Raising a lower bound with cutting planes, one fixed square at a time: 6 electrons in 5 orbitals of the singlet [CH]ON

The singlet CH₃NO (SMILES [CH]ON). Bond lengths in Å: O–N 1.54; N–H6 1.01. We keep 6 electrons in 5 localized RHF/6-31G* orbitals, and freeze the other 18. Filled in the mean field: 1 = σ(N–H6), 2 = σ(O–N), 3 = sp(N). Empty: 4 = σ*(O–N), 5 = σ*(N–H6).

Let a_p and b_p remove an up and a down electron from orbital p, and E_pq = a_p†a_q + b_p†b_q. Then H = Σ h_pq E_pq + ½ Σ (pq|rs) (E_pq E_rs − δ_qr E_ps) is defined by these rounded integrals, with h_pq = h_qp and (pq|rs) = (qp|rs) = (rs|pq). Any others are set to zero. That can drop small repulsion integrals. With that and the rounding, this H is only a model of the active space. Energies are in millihartree.
h11 = −3516, h22 = −3234, h33 = −3208, h44 = −2705, h55 = −2367, h12 = −148, h13 = −168, h14 = 59, h15 = −475, h23 = −126, h24 = 400, h25 = −4, h34 = 51, h35 = −18, h45 = −13
(11|11) = 785, (11|22) = 423, (11|33) = 532, (11|44) = 480, (11|55) = 683, (22|22) = 708, (22|33) = 455, (22|44) = 642, (22|55) = 390, (33|33) = 746, (33|44) = 522, (33|55) = 497, (44|44) = 650, (44|55) = 442, (55|55) = 661
(12|12) = 18, (13|13) = 36, (14|14) = 30, (15|15) = 169, (23|23) = 22, (24|24) = 195, (25|25) = 12, (34|34) = 40, (35|35) = 31, (45|45) = 22
(11|12) = 7, (11|13) = 13, (11|14) = −7, (11|15) = 58, (11|23) = −6, (11|24) = −122, (11|25) = 22, (11|34) = 18, (11|35) = 33, (11|45) = 2, (22|12) = 30, (22|13) = −3, (22|14) = −35, (22|15) = 88, (22|23) = 21, (22|24) = 69, (22|25) = −7, (22|34) = −40, (22|35) = −15, (22|45) = −13, (33|12) = 3, (33|13) = 41, (33|14) = 7, (33|15) = 137, (33|23) = 21, (33|24) = −137, (33|25) = −12, (33|34) = −10, (33|35) = −2, (33|45) = 28, (44|12) = 22, (44|13) = 7, (44|14) = −23, (44|15) = 119, (44|23) = 15, (44|24) = 5, (44|25) = −8, (44|34) = −27, (44|35) = −10, (55|13) = 6, (55|14) = −2, (55|15) = 8, (55|24) = −110, (55|25) = 19, (55|34) = 10, (55|35) = 26, (55|45) = 7
(12|13) = −5, (12|14) = −22, (12|15) = 14, (12|23) = 4, (12|24) = −7, (12|25) = 9, (12|34) = −8, (12|35) = −3, (12|45) = −15, (13|14) = 7, (13|15) = 16, (13|24) = −6, (13|25) = −2, (13|34) = 2, (13|35) = 24, (13|45) = 3, (14|15) = −6, (14|23) = −6, (14|25) = −13, (14|34) = 13, (14|35) = 3, (14|45) = 22, (15|23) = 3, (15|24) = −52, (15|25) = −9, (15|35) = −10, (15|45) = 6, (23|24) = −11, (23|34) = −27, (23|35) = −5, (24|25) = −9, (24|34) = −6, (24|35) = 2, (24|45) = −12, (25|35) = 4, (25|45) = −14, (34|35) = 9, (34|45) = 6

E₀ is the lowest energy of this finite-basis H for 6 electrons with total spin 0. ⟨H⟩ is linear in the moments γ_pq = ⟨E_pq⟩ and Γ(pq|rs) = ⟨E_pq E_rs⟩ − δ_qr γ_ps, the spin-free one- and two-electron reduced density matrices (RDMs). As H is real, we can take the state to be real, with γ_pq = γ_qp and Γ(pq|rs) = Γ(rs|pq) = Γ(qp|sr). Minimizing ⟨H⟩ over all values of the moments that meet a chosen set of necessary conditions is a semidefinite program, and gives a lower bound (the variational 2-RDM method, or bootstrap).

Our operators are the excitations E_pq, the triplet excitations M_pq = √6 b_p†a_q, the singlet pairs S_pq = b_q a_p + b_p a_q, the triplet pairs T_pq = √6 a_q a_p, the hole pairs S† and T†, and c_p = √2 a_p and c†. The square roots only clear fractions. Averaging a state over all directions of its spin leaves γ and Γ unchanged, so we always do so, for trial states too. Then γ and Γ determine the averages of our operators' products, through ⟨a_p†a_q⟩ = γ_pq/2, ⟨a_p†b_r†b_s a_q⟩ = [2Γ(pq|rs) + Γ(ps|rq)]/6 and ⟨a_p†a_r†a_s a_q⟩ = [Γ(pq|rs) − Γ(ps|rq)]/6, and the same with a and b exchanged.

The N-representability conditions that we impose are:
- Sum rules, two for the number of electrons and one for the total spin: Σ γ_pp = 6, Σ_r Γ(pq|rr) = 5γ_pq and Σ_r Γ(pr|rq) = −γ_pq.
- The square O†O has ⟨O†O⟩ ≥ 0 for every real combination O of the operators in a chosen basis, so that their moment matrix ⟨A†B⟩ is positive semidefinite. It has a block for each type of operator, and the constant 1 counts as type E. Complete blocks give the P (S, T), Q (S†, T†) and G (E, M) conditions.

For a cubic operator O, the three-body terms cancel in the anticommutator {O†, O} = O†O + OO†, which we take as its square. So ⟨{O†, O}⟩ ≥ 0 is one more condition on the same moments (Erdahl). Cubic operators in the basis get blocks of their own, with entries ⟨{A†, B}⟩. The blocks Ec and Ma hold the products E_pq c_r (spin 1/2) and M_pq a_r (spin 3/2), and if complete they give the T2 condition. Sc and Ta hold S_pq c_r (spin 1/2) and T_pq a_r (spin 3/2), and give T1. Not all are independent, as S_pq c_r + S_qr c_p + S_rp c_q = 0.

This H is small enough to diagonalize, so we do that first. To make a trial state, we take the main kets of the exact lowest state, and optimize and round their amplitudes. This trial state, which we don't normalize, gives an upper bound. In its kets, pq creates the singlet pair a_p†b_q† + a_q†b_p†, and pp creates a_p†b_p†.
ψ = 1000|11 22 33⟩ − 135|11 33 44⟩ − 88|22 33 55⟩ − 33|11 22 44⟩ + 24|15 24 33⟩ − 19|11 23 44⟩ − 18|11 22 55⟩ − 14|13 22 55⟩ + 13|33 44 55⟩ − 12|22 33 44⟩ + 11|14 25 33⟩ − 10|11 24 33⟩ − 8|11 22 45⟩ − 8|12 33 55⟩ − 7|11 22 34⟩ − 7|12 33 44⟩ + 6|11 33 45⟩ − 6|15 22 33⟩ + 5|13 22 44⟩ − 4|11 33 55⟩ + 4|15 33 44⟩ + 3|11 22 35⟩ + 3|11 44 55⟩ + 3|22 33 45⟩ + 3|22 44 55⟩ + 2|11 23 55⟩ − 2|11 24 35⟩ + 2|13 44 55⟩ − 2|14 22 35⟩ + 2|23 44 55⟩ + 2|24 33 55⟩ + 2|25 33 44⟩ − |12 35 44⟩
Its energy is U ≈ −12237.286, and its correlation energy, counted from its first ket, is 48. The orbitals hold 1.98, 1.96, 2.00, 0.04 and 0.02 electrons. By the gap we mean U minus the lower bound, and by a gain or loss a rise or fall of the lower bound. We also use E₀ to judge our progress and decide when to stop.

We start with every linear and quadratic operator in the basis. The bound is then −12239.357.

Instead of enlarging the basis, we now add cutting planes: single conditions ⟨{O†, O}⟩ ≥ 0, in which O has up to 6 terms with fixed coefficients. The most violated cut on a few operators is the lowest eigenvector of their moment matrix at the minimizer. We also try 1 − θ times that matrix plus θ times the trial state's, which favours an O that nearly annihilates ψ. The eigenvectors are scaled and rounded to integers.

If the square averages to −v at the minimizer and to s in ψ, then moving the minimizer a fraction v/(v + s) of the way to ψ satisfies the cut. So its gain has the ceiling gap × v/(v + s). At each step we search the cubic operators for small sets that give a violated cut, and shortlist up to ten by cheap estimates that use ψ. We make their cuts for θ = 0, 0.5, 0.8 and 0.95, and discard any that the minimizer satisfies. We try the rest by solving again, and keep the best. Those that we show or work through are picked afterwards: the winner, and a random sample that favours cuts from the same set. Choices are made before rounding, and ties or very near ties are broken arbitrarily. Gains, losses and computed bounds follow from the rounded gaps, so a very small gain or loss shows as zero. Moments, matrix entries, weights and other diagnostics are each rounded from unrounded values, so they can disagree in the last digits, or show as zero when small. Numbers are computed in floating point unless they are called proved. Proved bounds are rounded outwards, and the windows between them come from the printed numbers, as do percentages. By the minimizer we mean the optimal moments, taken near their analytic centre if they aren't unique.

The dual solution is a certificate: it writes ⟨H⟩ as the bound plus nonnegative terms, such as weighted squares. A term's slack is its value in ψ, so the slacks add up to the gap and show where the bound, or ψ, falls short. In a tight certificate, an operator's square can therefore have a large weight only if the operator nearly annihilates ψ. A certificate's split into squares isn't unique, so squares that we quote in different places can come from different splits.

Step 1. The gap is 2.071. We try 18 cuts, and show 6.
The minimizer has Γ(44|55) = 0.011 (0.003 in ψ) and Γ(55|55) = 0.0190 (0.0171 in ψ). For A = M21a5 and B = M54a5,
⟨{A†, A}⟩ = 3γ22 − 2Γ(11|22) + Γ(11|55) − Γ(12|21) − Γ(15|51) − 2Γ(22|55) − Γ(25|52) = −0.0003
⟨{A†, B}⟩ = −Γ(12|54) − 2Γ(14|52) = −0.0031, ⟨{B†, B}⟩ = 3γ55 − Γ(44|55) − 2Γ(45|54) − 3Γ(55|55) = 0.0006
In ψ, these entries are 0.00148; −0.001175, 0.00245.
θ | O | ⟨{O†, O}⟩ | in ψ | ceiling | gain
0 | A + B | −0.0059 | 0.0016 | 1.63 | 0.100
0.8 | 3A + 2B | −0.038 | 0.0090 | 1.67 | 0.094
0.5 | 9 E21c5 − 3 E45c5 − E12c5 | −0.32 | 0.22 | 1.23 | 0.157
0.95 | 6 M42a4 + 3 M11a4 − 3 M22a4 − M12a5 | −0.15 | 0.10 | 1.24 | 0.094
0.5 | 4 M11a5 + 2 M12a4 + M21a4 − M22a5 | −0.11 | 0.052 | 1.41 | 0.342
0.8 | 8 M21a5 + 3 M22a4 + M12a5 | −0.23 | 0.046 | 1.73 | 0.094
We keep the square of 4 M11a5 + 2 M12a4 + M21a4 − M22a5. Since M12a4 puts an electron into the nearly full σ(N–H6), and its adjoint puts an electron into the nearly full σ(O–N), both nearly annihilate ψ, and its square averages to only 0.0015 there.

Step 2. The gap is 1.729. We try 15 cuts, and show 7.
Slack in each block or other part of the certificate, leaving out any that rounds to zero: E 0.66, M 0.31, S 0.04, S† 0.25, T† 0.20, cuts 0.27.
The minimizer has γ55 = 0.0209 (0.0192 in ψ) and Γ(13|13) = 0.0057 (0.0038 in ψ; coefficient 36 in ⟨H⟩). For A = S11c5, B = S24c1 and C = S33c5,
⟨{A†, A}⟩ = 8 − 8γ11 − 4γ55 + 4Γ(11|11) + 4Γ(11|55) = 0.0024
⟨{A†, B}⟩ = −2Γ(12|54) − 2Γ(14|52) = −0.0047, ⟨{B†, B}⟩ = 4 − 2γ11 − 2γ22 − 2γ44 + Γ(11|22) + Γ(11|44) + 2Γ(22|44) + 2Γ(24|42) = 0.011
⟨{A†, C}⟩ = 4Γ(13|13) = 0.0226, ⟨{B†, C}⟩ = 0, ⟨{C†, C}⟩ = 8 − 8γ33 − 4γ55 + 4Γ(33|33) + 4Γ(33|55) = 0.072
In ψ, these entries are 0.0049; −0.002, 0.0126; 0.0153, 0, 0.079.
θ | O | ⟨{O†, O}⟩ | in ψ | ceiling | gain
0 | 3A + B − C | −0.059 | 0.032 | 1.12 | 0.156
0.5 | 4A + B − C | −0.10 | 0.032 | 1.31 | 0.186
0.95 | 5A + B − C | −0.13 | 0.041 | 1.31 | 0.166
0.5 | 3 M51a5 − 2 M21a2 − 2 M44a5 + M52a4 | −0.060 | 0.031 | 1.14 | 0.068
0.95 | 3 M21a5 + 2 M54a5 | −0.044 | 0.0090 | 1.44 | 0.096
0.5 | 4 M42a4 − 4 M54a5 − 2 M22a4 + 2 M41a5 + M51a4 | −0.21 | 0.057 | 1.36 | 0.097
0.5 | 4 S11c5 − S33c5 | −0.071 | 0.035 | 1.16 | 0.118
We keep the square of 4 S11c5 + S24c1 − S33c5. Since S33c5 takes an electron from the nearly empty σ*(N–H6), and its adjoint puts an electron into the nearly full sp(N), both nearly annihilate ψ, and its square averages to only 0.079 there.

Step 3. The gap is 1.543. We try 14 cuts, and show 5.
Terms with most slack, taking at most one from each block: the square of M11a5 + 0.5 M12a4 + 0.25 M21a4 − 0.25 M22a5 with weight 79 has 0.26; the square of E24 − 0.37 E11 + 0.36 E22 + 0.35 E15 + … with weight 215 has 0.23.
The minimizer has Γ(44|55) = 0.009 (0.003 in ψ) and Γ(44|44) = 0.0415 (0.0399 in ψ). For A = M44a5, B = M11a5 and C = M51a5,
⟨{A†, A}⟩ = 3γ44 − 3Γ(44|44) − Γ(44|55) − 2Γ(45|54) = 0.00126
⟨{A†, B}⟩ = −Γ(11|44) − 2Γ(14|41) = 0.00354, ⟨{B†, B}⟩ = 3γ11 − 3Γ(11|11) − Γ(11|55) − 2Γ(15|51) = 0.0035
⟨{A†, C}⟩ = −2Γ(14|45) − Γ(15|44) = 0.00225, ⟨{B†, C}⟩ = 3γ15 − 3Γ(11|15) − 3Γ(15|55) = −0.00153, ⟨{C†, C}⟩ = 3γ55 − Γ(11|55) − 2Γ(15|51) − 3Γ(55|55) = 0.0029
In ψ, these entries are 0.0029; 0.0016, 0.0034; 0.0007, −0.0003, 0.0022.
θ | O | ⟨{O†, O}⟩ | in ψ | ceiling | gain
0 | 3A − 2B − 2C | −0.045 | 0.019 | 1.08 | 0.039
0.8 | B − A + C | −0.0070 | 0.0033 | 1.05 | 0.041
0 | 3 M44a5 − 2 M11a5 − 2 M51a5 − M52a4 | −0.056 | 0.029 | 1.02 | 0.050
0.5 | 5 M42a4 − 4 M54a5 − 3 M22a4 + 2 M41a5 + M51a4 | −0.20 | 0.055 | 1.21 | 0.063
0.95 | 4 M42a4 + 2 M52a5 − M22a4 | −0.023 | 0.0050 | 1.27 | 0.017
We keep the square of 5 M42a4 − 4 M54a5 − 3 M22a4 + 2 M41a5 + M51a4.

Step 4. The gap is 1.480. We try 18 cuts, and show 7.
The minimizer has γ55 = 0.0210 (0.0192 in ψ). For A = S11c5, B = S15c3, C = S24c1, D = S33c5 and F = S23c5,
⟨{A†, A}⟩ = 8 − 8γ11 − 4γ55 + 4Γ(11|11) + 4Γ(11|55) = 0.00586
⟨{A†, B}⟩ = 2γ13 − 2Γ(11|13) + 2Γ(15|53) = −0.00370, ⟨{B†, B}⟩ = 4 − 2γ11 − 2γ33 − 2γ55 + Γ(11|33) + 2Γ(11|55) + 2Γ(15|51) + Γ(33|55) = 0.0062
⟨{A†, C}⟩ = −2Γ(12|54) − 2Γ(14|52) = −0.00234, ⟨{B†, C}⟩ = −Γ(23|45) − Γ(25|43) = 0.0003, ⟨{C†, C}⟩ = 4 − 2γ11 − 2γ22 − 2γ44 + Γ(11|22) + Γ(11|44) + 2Γ(22|44) + 2Γ(24|42) = 0.0099
⟨{A†, D}⟩ = 4Γ(13|13) = 0.01949, ⟨{B†, D}⟩ = 2γ13 − 2Γ(13|33) − 2Γ(13|55) − 2Γ(15|53) = −0.0047, ⟨{C†, D}⟩ = 0, ⟨{D†, D}⟩ = 8 − 8γ33 − 4γ55 + 4Γ(33|33) + 4Γ(33|55) = 0.0710
⟨{A†, F}⟩ = 4Γ(12|13) = 0.0032, ⟨{B†, F}⟩ = γ12 − Γ(12|33) − Γ(12|55) − Γ(13|32) − Γ(15|52) = −0.0007, ⟨{C†, F}⟩ = Γ(15|43) = 0.001, ⟨{D†, F}⟩ = −4γ23 + 4Γ(23|33) + 2Γ(23|55) = −0.003, ⟨{F†, F}⟩ = 4 − 2γ22 − 2γ33 − 2γ55 + 2Γ(22|33) + Γ(22|55) + 2Γ(23|32) + Γ(33|55) = 0.033
In ψ, these entries are 0.00489; −0.00210, 0.0067; −0.00198, 0.0001, 0.0126; 0.01529, −0.0051, 0, 0.0790; −0.0004, −0.0009, 0.001, −0.005, 0.036.
θ | O | ⟨{O†, O}⟩ | in ψ | ceiling | gain
0 | 8A + 3B + 2C − 2D − F | −0.092 | 0.17 | 0.52 | 0.029
0.5 | 10A + 3B + 2C − 2D − F | −0.11 | 0.19 | 0.54 | 0.027
0.8 | 5A + B + C − D | −0.012 | 0.037 | 0.36 | 0.016
0 | 5 M11a2 + 3 M31a2 + 3 M42a4 + M11a4 + M21a3 | −0.16 | 0.072 | 1.02 | 0.052
0 | 4 M11a2 + 3 M31a2 + 2 M42a4 + M21a3 | −0.088 | 0.059 | 0.89 | 0.032
0.5 | 8 S14c5 + 5 S13c5 + 2 S15c2 − S33c5 | −0.20 | 0.088 | 1.03 | 0.027
0.8 | 9 S14c5 + 4 S13c5 − 2 S35c1 + S15c2 − S33c5 | −0.20 | 0.058 | 1.15 | 0.021
We keep the square of 5 M11a2 + 3 M31a2 + 3 M42a4 + M11a4 + M21a3.

Step 5. The gap is 1.428. We try 18 cuts, and show 7.
The minimizer has Γ(11|34) = −0.035 (−0.027 in ψ; coefficient 36 in ⟨H⟩) and γ55 = 0.0210 (0.0192 in ψ). For A = S13c5, B = S14c5, C = S12c5, D = S33c5 and F = S11c4,
⟨{A†, A}⟩ = 4 − 2γ11 − 2γ33 − 2γ55 + 2Γ(11|33) + Γ(11|55) + 2Γ(13|31) + Γ(33|55) = 0.00345
⟨{A†, B}⟩ = −2γ34 + 2Γ(11|34) + 2Γ(13|41) + Γ(34|55) = −0.00199, ⟨{B†, B}⟩ = 4 − 2γ11 − 2γ44 − 2γ55 + 2Γ(11|44) + Γ(11|55) + 2Γ(14|41) + Γ(44|55) = 0.00162
⟨{A†, C}⟩ = −2γ23 + 2Γ(11|23) + 2Γ(12|31) + Γ(23|55) = −0.00041, ⟨{B†, C}⟩ = −2γ24 + 2Γ(11|24) + 2Γ(12|41) + Γ(24|55) = 0.00224, ⟨{C†, C}⟩ = 4 − 2γ11 − 2γ22 − 2γ55 + 2Γ(11|22) + Γ(11|55) + 2Γ(12|21) + Γ(22|55) = 0.0093
⟨{A†, D}⟩ = −4γ13 + 4Γ(13|33) + 2Γ(13|55) = 0.0137, ⟨{B†, D}⟩ = 4Γ(13|43) = 0.0014, ⟨{C†, D}⟩ = 4Γ(13|23) = −0.0071, ⟨{D†, D}⟩ = 8 − 8γ33 − 4γ55 + 4Γ(33|33) + 4Γ(33|55) = 0.0745
⟨{A†, F}⟩ = 2Γ(13|45) = −0.0049, ⟨{B†, F}⟩ = 2γ15 − 2Γ(11|15) + 2Γ(14|45) = 0.0038, ⟨{C†, F}⟩ = 2Γ(12|45) = 0.037, ⟨{D†, F}⟩ = 0, ⟨{F†, F}⟩ = 8 − 8γ11 − 4γ44 + 4Γ(11|11) + 4Γ(11|44) = 0.21
In ψ, these entries are 0.00404; −0.00019, 0.00046; −0.00027, 0.00065, 0.0081; 0.0116, −0.00037, −0.0051, 0.079; −0.00264, 0.0044, 0.0297, 0, 0.218.
θ | O | ⟨{O†, O}⟩ | in ψ | ceiling | gain
0 | 7A + 6B − 5C − 2D + F | −0.26 | 0.22 | 0.77 | 0.024
0.5 | 10B + 9A − 6C − 2D + F | −0.47 | 0.27 | 0.91 | 0.024
0.8 | 27B + 12A − 7C − 2D + F | −0.86 | 0.62 | 0.83 | 0.006
0.8 | 7 M54a5 + 5 M42a4 + 2 M32a4 + M11a4 − M12a5 + M52a4 | −0.10 | 0.040 | 1.02 | 0.007
0 | 3 M41a4 − 3 M41a5 − 3 M51a5 − 2 M11a5 − M42a5 + M43a5 | −0.088 | 0.059 | 0.85 | 0.019
0.8 | 3 M21a5 + 3 M54a5 + 2 M22a4 + M32a4 | −0.035 | 0.010 | 1.11 | 0.010
0.5 | 7 S13c5 + 6 S14c5 + 5 S15c2 − 4 S35c1 − 2 S33c5 + S11c4 | −0.38 | 0.17 | 0.99 | 0.040
We keep the square of 7 S13c5 + 6 S14c5 + 5 S15c2 − 4 S35c1 − 2 S33c5 + S11c4.

Step 6. The gap is 1.388. We try 19 cuts, and show 6.
The minimizer has Γ(44|55) = 0.009 (0.003 in ψ) and Γ(14|52) = 0.0011 (0.0002 in ψ; coefficient −26 in ⟨H⟩). For A = M21a5, B = M54a5 and C = M22a5,
⟨{A†, A}⟩ = 3γ22 − 2Γ(11|22) + Γ(11|55) − Γ(12|21) − Γ(15|51) − 2Γ(22|55) − Γ(25|52) = 0.0008
⟨{A†, B}⟩ = −Γ(12|54) − 2Γ(14|52) = −0.0029, ⟨{B†, B}⟩ = 3γ55 − Γ(44|55) − 2Γ(45|54) − 3Γ(55|55) = 0.00326
⟨{A†, C}⟩ = −3Γ(12|22) + Γ(12|55) − Γ(15|52) = −0.0028, ⟨{B†, C}⟩ = −Γ(22|45) − 2Γ(24|52) = −0.0005, ⟨{C†, C}⟩ = 3γ22 − 3Γ(22|22) − Γ(22|55) − 2Γ(25|52) = 0.010
In ψ, these entries are 0.00148; −0.001175, 0.00245; −0.00123, −0.00034, 0.0102.
θ | O | ⟨{O†, O}⟩ | in ψ | ceiling | gain
0 | 3A + 2B + C | −0.023 | 0.010 | 0.97 | 0.012
0.5 | 4A + 2B + C | −0.035 | 0.014 | 0.99 | 0.013
0.8 | 5A + 3B + C | −0.059 | 0.020 | 1.04 | 0.012
0.5 | 8 M11a4 + 6 M42a4 − 2 M12a5 − 2 M22a4 − M31a4 | −0.24 | 0.15 | 0.85 | 0.037
0.95 | 14 M11a4 + 9 M42a4 − 3 M12a5 − 2 M31a4 | −0.52 | 0.34 | 0.84 | 0.030
0 | 7 M21a5 + 4 M22a5 + 4 M54a5 − M21a4 | −0.16 | 0.082 | 0.92 | 0.018
We keep the square of 8 M11a4 + 6 M42a4 − 2 M12a5 − 2 M22a4 − M31a4.

Step 7. The gap is 1.351. We try 19 cuts, and show 5.
The minimizer has Γ(44|55) = 0.009 (0.003 in ψ) and Γ(14|52) = 0.0011 (0.0002 in ψ; coefficient −26 in ⟨H⟩). For A = M21a5, B = M54a5 and C = M41a4,
⟨{A†, A}⟩ = 3γ22 − 2Γ(11|22) + Γ(11|55) − Γ(12|21) − Γ(15|51) − 2Γ(22|55) − Γ(25|52) = 0.0006
⟨{A†, B}⟩ = −Γ(12|54) − 2Γ(14|52) = −0.00278, ⟨{B†, B}⟩ = 3γ55 − Γ(44|55) − 2Γ(45|54) − 3Γ(55|55) = 0.00247
⟨{A†, C}⟩ = −2Γ(24|45) − Γ(25|44) = −0.00175, ⟨{B†, C}⟩ = Γ(14|55) + 2Γ(15|54) = −0.00073, ⟨{C†, C}⟩ = 3γ44 − Γ(11|44) − 2Γ(14|41) − 3Γ(44|44) = 0.0096
In ψ, these entries are 0.00148; −0.001175, 0.00245; 0.0002, −0.0002, 0.008.
θ | O | ⟨{O†, O}⟩ | in ψ | ceiling | gain
0 | 4A + 3B + C | −0.044 | 0.026 | 0.85 | 0.010
0.5 | 5A + 4B + C | −0.070 | 0.038 | 0.88 | 0.010
0.8 | 3A + 2B | −0.018 | 0.0090 | 0.90 | 0.008
0 | 3 M21a5 − 2 M11a5 − 2 M12a4 + 2 M44a5 + 2 M54a5 + M41a4 | −0.065 | 0.016 | 1.08 | 0.021
0 | 7 S11c5 − 3 S35c1 − 2 S14c2 + 2 S24c1 − 2 S33c5 | −0.066 | 0.15 | 0.41 | 0.017
We keep the square of 3 M21a5 − 2 M11a5 − 2 M12a4 + 2 M44a5 + 2 M54a5 + M41a4.

Step 8. The gap is 1.330. We try 19 cuts, and show 7.
The minimizer has γ55 = 0.0207 (0.0192 in ψ) and Γ(13|13) = 0.0049 (0.0038 in ψ; coefficient 36 in ⟨H⟩). For A = S11c5, B = S35c1 and C = S33c5,
⟨{A†, A}⟩ = 8 − 8γ11 − 4γ55 + 4Γ(11|11) + 4Γ(11|55) = 0.00516
⟨{A†, B}⟩ = 2γ13 − 2Γ(11|13) − 2Γ(13|55) − 2Γ(15|53) = −0.00050, ⟨{B†, B}⟩ = 4 − 2γ11 − 2γ33 − 2γ55 + Γ(11|33) + Γ(11|55) + 2Γ(33|55) + 2Γ(35|53) = 0.00266
⟨{A†, C}⟩ = 4Γ(13|13) = 0.01955, ⟨{B†, C}⟩ = 2γ13 − 2Γ(13|33) + 2Γ(15|53) = −0.0078, ⟨{C†, C}⟩ = 8 − 8γ33 − 4γ55 + 4Γ(33|33) + 4Γ(33|55) = 0.0728
In ψ, these entries are 0.0049; −0.00075, 0.0029; 0.0153, −0.0065, 0.079.
θ | O | ⟨{O†, O}⟩ | in ψ | ceiling | gain
0 | 3A − 2B − C | −0.013 | 0.026 | 0.44 | 0.005
0.5 | 4A − 2B − C | −0.014 | 0.033 | 0.40 | 0.003
0.95 | 4A − 3B − C | −0.012 | 0.040 | 0.31 | 0.001
0.8 | 7 M21a5 − 2 M11a4 + M12a5 + M22a4 | −0.057 | 0.027 | 0.90 | 0.005
0 | 4 M21a5 − 2 M11a4 + 2 M22a4 + M12a5 + M22a5 | −0.053 | 0.029 | 0.86 | 0.023
0.5 | 4 M21a5 − 4 M52a5 + M22a5 + M41a5 + M51a4 + M53a5 | −0.055 | 0.048 | 0.71 | 0.011
0.5 | 5 M21a5 − 5 M52a5 + M22a5 + M51a4 + M53a5 | −0.060 | 0.066 | 0.63 | 0.006
We keep the square of 4 M21a5 − 2 M11a4 + 2 M22a4 + M12a5 + M22a5.

Step 9. The gap is 1.307. We try 16 cuts, and show 7.
The minimizer has Γ(12|45) = 0.019 (0.015 in ψ; coefficient −30 in ⟨H⟩) and Γ(11|55) = 0.0059 (0.0047 in ψ). For A = M11a5, B = M13a5 and C = M21a4,
⟨{A†, A}⟩ = 3γ11 − 3Γ(11|11) − Γ(11|55) − 2Γ(15|51) = 0.00369
⟨{A†, B}⟩ = −3Γ(11|13) + Γ(13|55) − Γ(15|53) = 0.00873, ⟨{B†, B}⟩ = 3γ11 − 2Γ(11|33) − 2Γ(11|55) − Γ(13|31) − Γ(15|51) + Γ(33|55) − Γ(35|53) = 0.0528
⟨{A†, C}⟩ = −2Γ(12|45) − Γ(15|42) = −0.0209, ⟨{B†, C}⟩ = 0, ⟨{C†, C}⟩ = 3γ22 − 2Γ(11|22) + Γ(11|44) − Γ(12|21) − Γ(14|41) − 2Γ(22|44) − Γ(24|42) = 0.147
In ψ, these entries are 0.003432; 0.00919, 0.0563; −0.01409, 0, 0.155.
θ | O | ⟨{O†, O}⟩ | in ψ | ceiling | gain
0 | 7A − B + C | −0.034 | 0.054 | 0.50 | 0.017
0.5 | 17A − 3B + 2C | −0.18 | 0.22 | 0.59 | 0.011
0.8 | 11A − 2B + C | −0.039 | 0.081 | 0.42 | 0.003
0.95 | 11 M11a5 − 2 M13a5 − 2 M54a5 + M21a4 | −0.060 | 0.074 | 0.59 | 0.005
0.8 | 18 S11c5 − 4 S33c5 + 3 S24c1 + S55c3 | −0.10 | 0.52 | 0.211 | 0.008
0.5 | 8 S44c3 − 5 S44c2 + 5 S55c1 − 4 S25c4 − 2 S55c3 + S22c3 | −0.39 | 0.14 | 0.96 | 0.021
0.95 | 16 S44c3 + 14 S55c1 − 10 S44c2 − 5 S55c3 + 2 S22c3 | −1.1 | 0.61 | 0.84 | 0.013
We keep the square of 8 S44c3 − 5 S44c2 + 5 S55c1 − 4 S25c4 − 2 S55c3 + S22c3. To see why S44c3 and S22c3 go together, note that S44c3|11 33 44⟩ = S22c3|11 22 33⟩. These kets have amplitudes −135 and 1000 in ψ, so they cancel in S44c3 + 0.14 S22c3. Its square averages to 0.0093 in ψ, against 0.15 for S44c3 alone.

Step 10. The gap is 1.286. We try 18 cuts, and show 8.
Slack by part: E 0.47, M 0.09, S 0.07, S† 0.13, T† 0.14, cuts 0.39.
The minimizer has Γ(22|35) = 0.027 (0.011 in ψ; coefficient −30 in ⟨H⟩) and Γ(14|43) = −0.0008 (0.0007 in ψ; coefficient 26 in ⟨H⟩). For A = M31a5, B = M32a4, C = M44a5, D = M13a5, F = M21a2 and G = M23a4,
⟨{A†, A}⟩ = 3γ33 − 2Γ(11|33) + Γ(11|55) − Γ(13|31) − Γ(15|51) − 2Γ(33|55) − Γ(35|53) = 0.0052
⟨{A†, B}⟩ = Γ(12|54) − Γ(14|52) = −0.00027, ⟨{B†, B}⟩ = 3γ33 − 2Γ(22|33) + Γ(22|44) − Γ(23|32) − Γ(24|42) − 2Γ(33|44) − Γ(34|43) = 0.00837
⟨{A†, C}⟩ = −Γ(13|44) − 2Γ(14|43) = 0.0016, ⟨{B†, C}⟩ = Γ(23|45) + 2Γ(25|43) = 0.00069, ⟨{C†, C}⟩ = 3γ44 − 3Γ(44|44) − Γ(44|55) − 2Γ(45|54) = 0.0039
⟨{A†, D}⟩ = −3Γ(13|13) = −0.0143, ⟨{B†, D}⟩ = 0, ⟨{C†, D}⟩ = −Γ(13|44) − 2Γ(14|43) = 0.0016, ⟨{D†, D}⟩ = 3γ11 − 2Γ(11|33) − 2Γ(11|55) − Γ(13|31) − Γ(15|51) + Γ(33|55) − Γ(35|53) = 0.054
⟨{A†, F}⟩ = −Γ(22|35) − 2Γ(23|52) = −0.0018, ⟨{B†, F}⟩ = Γ(12|34) + 2Γ(14|32) = −0.00105, ⟨{C†, F}⟩ = 0, ⟨{D†, F}⟩ = 0, ⟨{F†, F}⟩ = 3γ22 − Γ(11|22) − 2Γ(12|21) − 3Γ(22|22) = 0.0045
⟨{A†, G}⟩ = 0, ⟨{B†, G}⟩ = −3Γ(23|23) = −0.02640, ⟨{C†, G}⟩ = Γ(23|54) + 2Γ(24|53) = 0.0019, ⟨{D†, G}⟩ = −2Γ(12|45) − Γ(15|42) = −0.0208, ⟨{F†, G}⟩ = Γ(13|24) − Γ(14|23) = −0.0004, ⟨{G†, G}⟩ = 3γ22 − 2Γ(22|33) − 2Γ(22|44) − Γ(23|32) − Γ(24|42) + Γ(33|44) − Γ(34|43) = 0.1134
In ψ, these entries are 0.00423; 0.00062, 0.00831; −0.00026, 0.00004, 0.0029; −0.01146, 0, −0.0003, 0.0563; 0.0000, −0.0003, 0, 0, 0.0048; 0, −0.02600, 0.0026, −0.0141, −0.0004, 0.1119.
θ | O | ⟨{O†, O}⟩ | in ψ | ceiling | gain
0 | 8A + 6B − 4C + 3D + 3F + 2G | −0.25 | 0.29 | 0.60 | 0.016
0.5 | 3A + 3B − 2C + D + F + G | −0.040 | 0.047 | 0.59 | 0.018
0.8 | 7A + 7B − 3C + 2D + 2F + 2G | −0.17 | 0.20 | 0.59 | 0.016
0.95 | 10B + 6A − 4C + 3G + 2D + 2F | −0.16 | 0.29 | 0.46 | 0.009
0.5 | 17 M11a5 − 3 M13a5 + 2 M21a4 | −0.19 | 0.22 | 0.60 | 0.011
0.8 | 13 M11a5 − 2 M13a5 + 2 M22a5 + M21a4 | −0.056 | 0.089 | 0.50 | 0.004
0 | 8 M11a5 − 3 M22a5 + 2 M21a4 + 2 M32a4 − M13a5 | −0.10 | 0.20 | 0.43 | 0.017
0.5 | 4 S35c1 + 2 S11c5 + 2 S15c3 + 2 S25c1 + S55c1 | −0.027 | 0.026 | 0.66 | 0.016
We keep the square of 3 M31a5 + 3 M32a4 − 2 M44a5 + M13a5 + M21a2 + M23a4.

Step 11. The gap is 1.268. We try 21 cuts, and show 6.
The minimizer has Γ(44|55) = 0.010 (0.003 in ψ) and Γ(55|55) = 0.0184 (0.0171 in ψ). For A = M21a5, B = M54a5, C = M22a5, D = M22a4 and F = M21a4,
⟨{A†, A}⟩ = 3γ22 − 2Γ(11|22) + Γ(11|55) − Γ(12|21) − Γ(15|51) − 2Γ(22|55) − Γ(25|52) = 0.00157
⟨{A†, B}⟩ = −Γ(12|54) − 2Γ(14|52) = −0.001972, ⟨{B†, B}⟩ = 3γ55 − Γ(44|55) − 2Γ(45|54) − 3Γ(55|55) = 0.00151
⟨{A†, C}⟩ = −3Γ(12|22) + Γ(12|55) − Γ(15|52) = −0.00221, ⟨{B†, C}⟩ = −Γ(22|45) − 2Γ(24|52) = −0.00053, ⟨{C†, C}⟩ = 3γ22 − 3Γ(22|22) − Γ(22|55) − 2Γ(25|52) = 0.01057
⟨{A†, D}⟩ = Γ(12|54) − Γ(14|52) = −0.000175, ⟨{B†, D}⟩ = Γ(22|55) + 2Γ(25|52) = −0.00197, ⟨{C†, D}⟩ = −Γ(22|45) − 2Γ(24|52) = −0.00053, ⟨{D†, D}⟩ = 3γ22 − 3Γ(22|22) − Γ(22|44) − 2Γ(24|42) = 0.005
⟨{A†, F}⟩ = Γ(11|45) − Γ(14|51) − 2Γ(22|45) − Γ(24|52) = −0.00392, ⟨{B†, F}⟩ = Γ(12|55) + 2Γ(15|52) = 0.00082, ⟨{C†, F}⟩ = Γ(12|45) − Γ(15|42) = 0.0356, ⟨{D†, F}⟩ = −3Γ(12|22) + Γ(12|44) − Γ(14|42) = 0.0014, ⟨{F†, F}⟩ = 3γ22 − 2Γ(11|22) + Γ(11|44) − Γ(12|21) − Γ(14|41) − 2Γ(22|44) − Γ(24|42) = 0.149
In ψ, these entries are 0.00148; −0.00117, 0.00245; −0.00123, −0.00034, 0.01017; 0.0006, −0.00164, −0.00034, 0.0042; −0.0032, 0.0003, 0.0305, 0.0011, 0.155.
θ | O | ⟨{O†, O}⟩ | in ψ | ceiling | gain
0 | 6A + 6B + 4C + 2D − F | −0.14 | 0.072 | 0.84 | 0.020
0.5 | 10A + 10B + 5C + 4D − F | −0.37 | 0.13 | 0.94 | 0.022
0.8 | 13A + 12B + 5C + 4D − F | −0.50 | 0.17 | 0.95 | 0.021
0.95 | 15A + 13B + 5C + 4D − F | −0.59 | 0.20 | 0.95 | 0.020
0 | 8 M31a5 + 6 M32a4 + 6 M54a5 + 3 M13a5 − 3 M44a5 + 2 M23a4 | −0.24 | 0.27 | 0.60 | 0.025
0.5 | 4 M21a5 + 4 M54a5 + M22a4 + M22a5 | −0.038 | 0.018 | 0.86 | 0.014
We keep the square of 8 M31a5 + 6 M32a4 + 6 M54a5 + 3 M13a5 − 3 M44a5 + 2 M23a4.

Steps 12 to 15, showing only what we keep:
step | gap | θ | O | ⟨{O†, O}⟩ | in ψ | ceiling | gain
12 | 1.243 | 0.5 | 6 M11a2 + 3 M41a5 + 3 M42a4 + 2 M31a2 + M21a3 − M44a5 | −0.076 | 0.091 | 0.57 | 0.013
13 | 1.230 | 0.5 | 11 M21a5 + 11 M54a5 + 5 M22a5 + 4 M22a4 − M21a4 | −0.32 | 0.14 | 0.86 | 0.014
14 | 1.216 | 0.5 | 10 S11c5 − 5 S12c5 − 3 S33c5 + 3 S55c1 + 2 S15c4 + S11c4 | −0.25 | 0.29 | 0.56 | 0.026
15 | 1.190 | 0 | 7 M41a5 + 6 M51a5 − 4 M41a4 + 2 M42a5 − 2 M43a5 | −0.28 | 0.26 | 0.62 | 0.022

With 15 cuts, the bound is −12238.454 and the gap is 1.168. We stop here, because our limited search finds no candidate that gains much, though a wider one might. These are the cuts' weights in the final certificate, and what each is now worth:
step | gain when added | weight now | loss if removed now
1 | 0.342 | 0.76 | 0.007
2 | 0.186 | 0 | 0.000
3 | 0.063 | 0.91 | 0.153
4 | 0.052 | 0 | 0.000
5 | 0.040 | 0.095 | 0.014
6 | 0.037 | 0.38 | 0.087
7 | 0.021 | 1.0 | 0.026
8 | 0.023 | 1.7 | 0.079
9 | 0.021 | 0.15 | 0.045
10 | 0.018 | 0.31 | 0.003
11 | 0.025 | 0.13 | 0.020
12 | 0.013 | 0.32 | 0.015
13 | 0.014 | 0.087 | 0.021
14 | 0.026 | 0.21 | 0.033
15 | 0.022 | 0.15 | 0.022
Putting the cuts' terms into the basis instead (42 more operators), so that the solver can choose the coefficients, leaves a gap of 0.810.

For comparison, we can always take the most violated cut that we find, with θ = 0. To offset the factors √6, we divide the violations in blocks Ma and Ta by 1.5 before comparing them. That gives these cuts and gaps: 2 E21c5 − 2 E25c1 − E45c5 → 1.947; 5 M42a4 − 5 M52a5 − 3 M22a4 + 2 M51a4 − M12a5 → 1.857; 8 S44c3 − 4 S44c2 + 4 S55c1 − 3 S55c3 + S22c3 → 1.787; 7 M21a5 − 3 M11a4 + 3 M22a4 + 2 M12a5 → 1.693; 4 S11c5 − S14c2 + S24c1 − S33c5 → 1.631; 3 M11a2 + 3 M11a4 + 3 M42a4 − 2 M22a4 − M12a5 → 1.573; 4 S13c5 + 3 S14c5 − 2 S35c1 − S33c5 → 1.545; 6 S25c4 − 5 S55c1 − 4 S25c1 + 2 S24c1 − 2 S24c5 + S55c3 → 1.531; 5 M54a5 + 3 M22a4 − 3 M41a5 − 3 M42a4 − M51a4 → 1.488; 39 S44c3 − 21 S44c2 + 8 S44c1 − 6 S55c3 + 5 S22c3 + S22c1 → 1.459. After as many cuts, the search above had 1.268.

Completing every cubic block would leave a gap of 0.052.

The sum-of-squares certificate for the conditions that we chose, rounded to rational numbers and verified in exact arithmetic, proves E₀ ≥ −12238.455.

With the trial state, we have proved −12238.455 ≤ E₀ ≤ −12237.285, a window of 1.170, or 2.4% of ψ's correlation energy. Our earlier diagonalization gave E₀ ≈ −12237.331, so the lower bound is off by 1.124 and the upper by 0.046.